Checking a proposed bound for the transverse-field Ising model on a triangle

Each site has a spin ½ with Pauli matrices X, Y, Z, and a string is a product of these. A bound on the lowest eigenvalue E₀ is claimed by adding the numbered lines. Is the proof sound, and is the claim true?
  (a) H = −3Z₁Z₂ − 3Z₁Z₃ − 3Z₂Z₃ − 4X₁ − 4X₂ − 4X₃
    (1) −3Z₁Z₂ − 3Z₁Z₃ − 3Z₂Z₃ ≥ −3, as the strings commute, and their product keeps the three terms from all being negative
    (2) −4X₁ ≥ −4
    (3) −4X₂ ≥ −4
    (4) −4X₃ ≥ −4
    Claim: E₀ ≥ −15
  (b) H = −Z₁Z₂ − Z₁Z₃ − Z₂Z₃ − 3X₁ − 3X₂ − 3X₃
    (1) −3X₁ − 3X₂ − Z₁Z₂ ≥ −√19, as these anticommute
    (2) −Z₂Z₃ ≥ −1
    (3) −3X₃ − Z₁Z₃ ≥ −√10, as these anticommute
    Claim: E₀ ≥ −1 − √10 − √19

Proved bounds are rounded outwards (lower ones down, upper ones up). Percentages come from the rounded numbers as printed.

(a) Line by line:
(1) (−Z₁Z₂)(−Z₁Z₃) = Z₂Z₃, so when the first two terms are negative the third is negative too. The least value is −9, not −3.
(2) (−4X₁)² = 16, so the minimum is −4.
(3) (−4X₂)² = 16, so the minimum is −4.
(4) (−4X₃)² = 16, so the minimum is −4.
The left sides add up to H. With line (1) corrected, the argument proves only E₀ ≥ −9 − 4 − 4 − 4 = −21, against the claimed −15.

For an upper bound, take the state (unnormalized, with Z = 1 on ↑):
  7|↑↑↑⟩ + 3|↑↑↓⟩ + 3|↑↓↑⟩ + 3|↑↓↓⟩ + 3|↓↑↑⟩ + 3|↓↑↓⟩ + 3|↓↓↑⟩ + 7|↓↓↓⟩ on sites 1, 2 and 3, with ⟨X₁⟩ = ⟨X₂⟩ = ⟨X₃⟩ = 15/19, ⟨Z₁Z₂⟩ = ⟨Z₁Z₃⟩ = ⟨Z₂Z₃⟩ = 10/19
This gives ⟨H⟩ = −3·(10/19) − 3·(10/19) − 3·(10/19) − 4·(15/19) − 4·(15/19) − 4·(15/19) = −270/19 ≤ −14.2105. That does not contradict the claim.

On any set of mutually anticommuting strings P, Σ⟨P⟩² ≤ 1, because the operator Σ⟨P⟩P has the mean Σ⟨P⟩² and squares to that same number. These inequalities can be added with weights. The weighted sets
  1 × {Z₁Z₂, X₁}
  1 × {Z₁Z₃, X₃}
  1 × {Z₂Z₃, X₂}
add up to ⟨Z₁Z₂⟩² + ⟨Z₁Z₃⟩² + ⟨Z₂Z₃⟩² + ⟨X₁⟩² + ⟨X₂⟩² + ⟨X₃⟩² ≤ 3. By Cauchy–Schwarz, with each squared coupling divided by its coefficient in that sum,
  ⟨H⟩² ≤ 3·(9 + 9 + 9 + 16 + 16 + 16) = 225,
so E₀ ≥ −15. The claim is true, though its proof was not sound.

Hence −15 ≤ E₀ ≤ −14.2105, a gap of 5.6% of the trial energy's depth below the spectrum's mean (at 0). Numerically (uncertified) E₀ ≈ −14.2111, so the lower bound has over 99% of the slack.

(b) Line by line:
(1) X₁ and X₂ commute, and leave the cross term 2(−3X₁)(−3X₂) = 18X₁X₂. The square is 19 + 18X₁X₂, so the minimum is −√37, not −√19.
(2) (−Z₂Z₃)² = 1, so the minimum is −1.
(3) (−3X₃ − Z₁Z₃)² = 10, so the minimum is −√10.
The left sides add up to H. With line (1) corrected, the argument proves only E₀ ≥ −√37 − 1 − √10 = −1 − √10 − √37 ≥ −10.2451, against the claimed −1 − √10 − √19 ≈ −8.5212.

For an upper bound, take the state:
  3|↑↑↑⟩ + 2|↑↑↓⟩ + 2|↑↓↑⟩ + 2|↑↓↓⟩ + 2|↓↑↑⟩ + 2|↓↑↓⟩ + 2|↓↓↑⟩ + 3|↓↓↓⟩ on sites 1, 2 and 3, with ⟨X₁⟩ = ⟨X₂⟩ = ⟨X₃⟩ = 20/21, ⟨Z₁Z₂⟩ = ⟨Z₁Z₃⟩ = ⟨Z₂Z₃⟩ = 5/21
This gives ⟨H⟩ = −5/21 − 5/21 − 5/21 − 3·(20/21) − 3·(20/21) − 3·(20/21) = −65/7 ≤ −9.2857. That is below the claimed bound, so the claim is false.

Hence −10.2451 ≤ E₀ ≤ −9.2857, a gap of 10% of the trial energy's depth below the spectrum's mean (at 0). Numerically E₀ ≈ −9.2915, so the lower bound has over 99% of the slack.